Ising model on the stacked triangular lattice, with J₁, J₂ and Y

The infinite stacked triangular lattice consists of the integer points (x, y, z), with metric R² = x² + xy + y² + 2z². Each site has a spin σ = ±1, and H = Σ J σᵢσⱼ + Σ Y σᵢσⱼσₖσₗ, counting each pair once, with couplings labelled by symmetry class. Y acts on every image of the tetrahedron (0,0,0), (1,0,0), (0,1,0), (0,0,1) (12 per site).

class | R² | example | pairs per site
1 | 1 | (0,0,0) to (1,0,0) | 3
2 | 2 | (0,0,0) to (0,0,1) | 1

Bound the ground-state energy per site, E₀, for (J₁, J₂, Y) = (3, −1, −1), (4, 1, 1), (3, −2, 1) and (4, 1, 2).

With spatial averages C = ⟨σᵢσⱼ⟩ and U = ⟨σᵢσⱼσₖσₗ⟩, the energy per site is E = 3J₁C₁ + J₂C₂ + 12YU. An inequality that holds in every state of a small cluster can be averaged over all the cluster's symmetry images. That makes it a linear constraint on these moments in any configuration, periodic or not. Below, a, b, c, … are the values on a cluster's sites, in order, and brackets give the classes of their pairs. Each step adds a constraint that the last optimum violates, and minimizes E again. The steps were picked from a wider search, with the final certificate known.

For (3, −1, −1), E = 9C₁ − C₂ − 12U. Term by term, E ≥ −22 at the moments (C₁, C₂, U) = (−1, 1, 1).
On the equilateral triangle a (0,0,0), b (1,0,0), c (0,1,0) [all pairs in class 1], ⟨(a+b+c)²⟩ = 3 + 6C₁ ≥ 1, as the sum is odd, so L₁ = 1 + 3C₁ ≥ 0. It was −2 at the last optimum; now linear programming gives E ≥ −16 at (−1/3, 1, 1).
On the tetrahedron a (0,0,0), b (1,0,0), c (0,1,0), d (0,0,1), add these lines, whose means follow the arrows:
  bc → C₁
  −ad → −C₂
  −abcd → −U
Over 2⁴ states the least sum is −1, so L₂ = 1 + C₁ − C₂ − U ≥ 0. It was −4/3; now E ≥ −44/3 at (−1/3, −1/3, 1).
On a (0,0,0), b (1,0,0), c (0,1,0), d (0,0,1), e (1,0,1), add:
  de → C₁
  −(abcd + abce) → −2U
Over 2⁵ states the least sum is −1, so L₃ = 1 + C₁ − 2U ≥ 0. It was −4/3; now E ≥ −22/3 at (−1/3, 1/3, 1/3).
The certificate is E + 22/3 = (5/6)L₁ + L₂ + (11/2)L₃, in which no term is negative. From above, a search of periodic cells suggests σ = −1 only where 2x − 2y + 3z ≡ 0, 1, 4 mod 6 (6-site cell). Per cell 12 of 18 and 2 of 6 pairs are antiparallel, which matches the optimum, so E₀ = −22/3.
Relative to the ordering energy (a uniformly random configuration’s energy minus this one’s), 22/3, the gap went 200%, 118%, 100%, 0, and dropping one constraint reopens it to 23% (L₁), 9.1% (L₂) or 100% (L₃). For general couplings the multipliers are (6J₁ + J₂ + 12Y)/6 on L₁, −J₂ on L₂ and (J₂ − 12Y)/2 on L₃. Varying J₂ alone, the proof holds for −6 ≤ J₂ ≤ 0. Below −6 the structure is beaten by σ = +1 everywhere, with moments (1, 1, 1). Above 0 it is beaten by σ = −1 only where y + z ≡ 0 mod 2 (2-site cell), with moments (−1/3, −1, 1/3).

For (4, 1, 1), E = 12C₁ + C₂ + 12U. With L₁ to L₃, E ≥ −17 at (−1/3, −1, −1).
On the sites of L₂, add:
  bc → C₁
  ad → C₂
  abcd → U
Over 2⁴ states the least sum is −1, so L₄ = 1 + C₁ + C₂ + U ≥ 0. It was −4/3; now E ≥ −47/3 at (−1/3, 1/3, −1).
On the sites of L₃, add:
  de → C₁
  abcd + abce → 2U
Over 2⁵ states the least sum is −1, so L₅ = 1 + C₁ + 2U ≥ 0. It was −4/3; now E ≥ −25/3 at (−1/3, −1/3, −1/3).
The certificate is E + 25/3 = (11/6)L₁ + L₄ + (11/2)L₅. Take σ = +1 only where x − y − z ≡ 0 mod 3 (3-site cell). Per cell 6 of 9 and 2 of 3 pairs are antiparallel, which matches the optimum, so E₀ = −25/3.
Relative to the ordering energy, 25/3, the gap went 104%, 88%, 0, and dropping one constraint reopens it to 44% (L₁), 8.0% (L₄) or 88% (L₅). As C₂ = −1/3 − (1/6)L₁ + L₄ − (1/2)L₅, any configuration within ε of E₀ has −1/3 − (1/11)ε ≤ C₂ ≤ −1/3 + ε.

For (3, −2, 1), E = 9C₁ − 2C₂ + 12U. With L₁ to L₅, E ≥ −9 at (−1/3, 1, −1/3).
The certificate is E + 9 = L₁ + 6L₅ + 2(1 − C₂). Take σ = −1 only where y ≡ 0 mod 2 (2-site cell). Per cell 4 of 6 and 0 of 2 pairs are antiparallel, which matches the optimum, so E₀ = −9.
Relative to the ordering energy, 9, dropping one constraint reopens the gap to 89% (L₅). Dropping just L₁ costs nothing. The simpler choice of σ = +1 everywhere has moments (1, 1, 1), so the certificate's nonzero terms are L₁ = 4 and L₅ = 4, and it lies 4 + 6·4 = 28 above the lower bound.

For (4, 1, 2), E = 12C₁ + C₂ + 24U. With L₁ to L₅, E ≥ −13 at (1, −1, −1).
The certificate is E + 13 = L₄ + 11L₅ + (1 + U). Take σ = −1 only where z ≡ 0 mod 2 (2-site cell). Per cell 0 of 6 and 2 of 2 pairs are antiparallel, which matches the optimum, so E₀ = −13.
Relative to the ordering energy, 13, dropping one constraint reopens the gap to 113% (L₅). Dropping just L₄ costs nothing. For general couplings the multipliers are J₂ on L₄, 3J₁ − J₂ on L₅ and J₂ + 12Y − 6J₁ on (1 + U). Varying J₂ alone, the proof holds for 0 ≤ J₂ ≤ 12. Below 0 the structure is beaten by σ = −1 only where y ≡ 0 mod 2 (2-site cell), with moments (−1/3, 1, −1/3).

The searches whose results were kept took 1 s.